A spin glass with local fields on the square bilayer, repeating every 18 sites

The infinite square bilayer consists of the integer points (x, y, z) with z = 0 or 1, with metric R² = x² + y² + z². Spins σ = ±1 have H = −Σ J σσ′ − Σ η σ, with bonds on the pairs at R² = 1. The couplings have periods (3,0,0) and (0,3,0). A cell's sites are a (0,0,0), b (1,0,0), c (2,0,0), d (0,1,0), e (1,1,0), f (2,1,0), g (0,2,0), h (1,2,0), i (2,2,0), j (0,0,1), k (1,0,1), l (2,0,1), m (0,1,1), n (1,1,1), o (2,1,1), p (0,2,1), q (1,2,1), r (2,2,1). Two letters name a bond, which may cross into the next cell. Unless listed, J = 1 and η = 0.

Sample 1: J = −1 on ab, bh, ci, kq, pq; η = −1 on d, i, m; η = 1 on a, g, j; η = −2 on l; η = 2 on o.
Sample 2: J = −1 on ac, ag, be, eh, hi, kn, lr, pq; η = −1 on a, h, i; η = 1 on c; η = −2 on d, f; η = 2 on g, l.
Sample 3: J = −1 on eh, hq, no; η = −1 on f, j, o; η = −2 on h, p, q; η = 2 on k.
Sample 4: J = −1 on df, eh, kn, pq; η = −1 on b, c, g; η = 1 on p; η = −2 on l.

Bound each sample's ground-state energy per cell, E₀, over all configurations of the infinite lattice.

Per cell, E = −S + 2W, where S is the sum of the strengths |J| and |η|, and W is that sum over the broken (positive) terms. A loop with a negative product of J, or a path [a…b] with a negative product of J and its two end fields, must break one of these terms. If such loops and paths are weighted so that those through each term add to at most its strength, their total weight is at most W. Those tried here repeat no letter, paths have at most 6 terms, and loops must close in the infinite lattice.

Sample 1 has S = 55. Its shortest candidates have 3 terms ([ad], [dg], [gi], [jl], [jm], [lo], [mo]), and the best weights give W ≥ 5. Breaking gi, lo, d, j, m in every cell (a single letter is a field) would pay for these, but gives abed no break. Allowing up to 4, 5, 6 terms (35, 87, 389 candidates) gives 9, 9, 10.
The certificate puts weight 1 on [dg], [jm], [lo], abed, acig, klrq, mnqp, [ajl], [ifo], bhgpjk. So E₀ ≥ −55 + 2·10 = −35.
Setting σ = +1 on the whole cell breaks ab, bh, ci, kq, pq, d, i, l, m, so W = 10 and E₀ = −35. The shortest loops and paths proved 50% of W. A ground state can break terms with spare strength only at zero density, and here these are bc, cf, cl, df, dm, ef, eh, en, hi, hq, ir, kn, mo, no, or, pr.

Sample 2 has S = 57. Its shortest candidates have 3 terms ([cf], [ci], [dg], [gh], [gi], [hi]), and the best weights give W ≥ 7/2. Breaking cf, dg, c, g, h, i in 1/2 of the cells would pay for these, but gives agpj no break. Allowing up to 4, 5 terms (44, 113 candidates) gives 34/3, 12.
The certificate puts weight 1 on [dg], abed; 1/2 on [cf], [gi], agpj, bcih, cirl, ehqn, hirq, jknm, jkqp, klon, klrq, mnqp, [agi], [ajl], [cbh], [fcl], [feh], [fol], [dmpg], [dmjl]. So E₀ ≥ −57 + 2·12 = −33.
Setting σ = +1 only on b, c, g, h, k, l, q breaks ab, cf, ci, dg, gi, gp, jk, jl, lo, nq, qr, h, so W = 12 and E₀ = −33. The shortest loops and paths proved 29% of W. Strength is spare on ac, bk, df, ef, en, fi, fo, gh, mo, no, or, pr.

Sample 3 has S = 56. Its shortest candidates have 3 terms ([hq], [jk], [kq]), and the best weights give W ≥ 3. Breaking hq, jk, kq in every cell would pay for these, but gives dehg no break. Allowing up to 4 terms (20 candidates) gives 5.
The certificate puts weight 1 on [hq], [jk], [kq], efih, norq. So E₀ ≥ −56 + 2·5 = −46.
Setting σ = −1 on the whole cell breaks eh, hq, no, k, so W = 5 and E₀ = −46. The shortest loops and paths proved 60% of W.

Sample 4 has S = 51. Its shortest candidate has 3 terms ([gp]), and the best weights give W ≥ 1. Breaking gp in every cell would pay for it, but gives acfd no break. Allowing up to 4 terms (15 candidates) gives 5.
The certificate puts weight 1 on [gp], acfd, efih, jkqp, klon. So E₀ ≥ −51 + 2·5 = −41.
Setting σ = −1 on the whole cell breaks df, eh, kn, pq, p, so W = 5 and E₀ = −41. The shortest loops and paths proved 20% of W.

All this took 0.8 s, with the cell's loops and paths already listed.